Random springs in a harmonic two-leg ladder: the zero-point energy

Atoms of mass 1 on the infinite two-leg ladder have one displacement x each. A site has 2 leg bonds and 1 rung bond. A bond costs ½K(x_i − x_j)², with K = 1 (leg) and 1 (rung), and each site has a tether ½x². Independently, with probability 1/4, each rung bond has its stiffness multiplied by 1/4.
Bound the quantum ground-state energy per atom, e, with ħ = 1.

Bounds and ranges, including those in percent, are rounded outwards (lower ends down, upper ends up). Gaps and other percentages come from the printed bounds.

Let ξ = 1 or 1/4 be the factor on a rung bond's stiffness, so that ξ_k = ⟨ξᵏ⟩ = 13/16, 49/64, 193/256, 769/1024. With D the force-constant matrix in mass-weighted coordinates, e = ½ tr √D per atom. This is 0.972603 to 0.972604 if every ξ = 1, and 0.876705 to 0.876706 if every ξ = 1/4. It is jointly concave in the ξ's and, as a trace norm, jointly convex in their square roots. By Jensen's inequality, the uniform crystal with ξ = 13/16 gives e ≤ 0.95047, and that with ξ = 49/64 = ⟨√ξ⟩² gives e ≥ 0.94476. Raising one ξ lowers D^(−1/2), and with it the slope of e in any other, so e is also concave in the probability. Two pure domains thus give e ≥ 3/4 × 0.972603 + 1/4 × 0.876705 ≥ 0.94862.

At most μ₀ = 1 mode per atom can have ω > 0. The moments μ_k = tr Dᵏ per atom are sums over closed walks on the springs. Staying on one has the weight K(1/m_i + 1/m_j), and stepping to another at the same atom ±K/m (a tether is a spring with one end fixed). Using one rung bond j times brings a factor ξ_j:
μ₁ = 3 + ξ₁ = 61/16
μ₂ = 11 + 6ξ₁ + 2ξ₂ = 557/32
μ₃ = 45 + 33ξ₁ + 18ξ₂ + 4ξ₃ = 5671/64
μ₄ = 195 + 180ξ₁ + 124ξ₂ + 8ξ₁² + 48ξ₃ + 8ξ₄ = 61909/128

Now 2e sums ω over the modes, and μ_k sums ω²ᵏ. By Hölder's inequality, e ≤ ½√(μ₀μ₁) ≤ 0.9763 and e ≥ ½√(μ₁³/μ₂) ≥ 0.8921. Polynomials that are nonnegative for ω ≥ 0 and have no odd power beyond ω, summed over the modes, do better:
(ω − 1.5)²(ω − 2.5)²(ω² + 8ω + 19.75) = ω⁶ − 20.75ω⁴ + 238.1875ω² − 480ω + 277.734375 ≥ 0, so 960e ≤ 277.734375μ₀ + 238.1875μ₁ − 20.75μ₂ + μ₃, or e ≤ 0.9514.
ω(ω − 1.5)²(ω − 2.5)²(316ω³ + 2528ω² + 7201ω + 7680) = 316ω⁸ − 5597ω⁶ + 36387.25ω⁴ − 129135.9375ω² + 108000ω ≥ 0, so 216000e ≥ 129135.9375μ₁ − 36387.25μ₂ + 5597μ₃ − 316μ₄, or e ≥ 0.9355.

Such polynomials with n double roots need the moments up to μ_2n, and the best roots are Gauss nodes. The moments are exact, from an expansion in the fluctuations of ξ with the listed number of terms.
n | μ_2n/μ_(2n−1) | terms | e ≥ | e ≤ | gap/upper bound | seconds from n − 1 to n
2 | 5.46 | 18 | 0.9386 | 0.9510 | 1.3% | 0.003
3 | 5.93 | 42 | 0.94686 | 0.94904 | 0.23% | 0.003
4 | 6.21 | 86 | 0.94842 | 0.94882 | 0.042% | 0.003
5 | 6.39 | 166 | 0.948720 | 0.948791 | 0.0075% | 0.005
6 | 6.50 | 308 | 0.948774 | 0.948787 | 0.0014% | 0.005
7 | 6.57 | 554 | 0.948783 | 0.948787 | 0.00042% | 0.007
In all, 0.948783 ≤ e ≤ 0.948787.

The random mixture lies 0.016% to 0.017% above two pure domains. At other probabilities, with n = 15:
probability | μ₁ | μ₂ | e ≥ | e ≤ | excess over domains
0.1 | 3.925 | 18.3625 | 0.963088 | 0.963089 | 0.007% to 0.008%
0.5 | 3.625 | 15.8125 | 0.924865 | 0.924866 | 0.022% to 0.023%
0.75 | 3.4375 | 14.21875 | 0.900840 | 0.900841 | 0.017% to 0.018%
0.9 | 3.325 | 13.2625 | 0.886372 | 0.886373 | 0.008% to 0.009%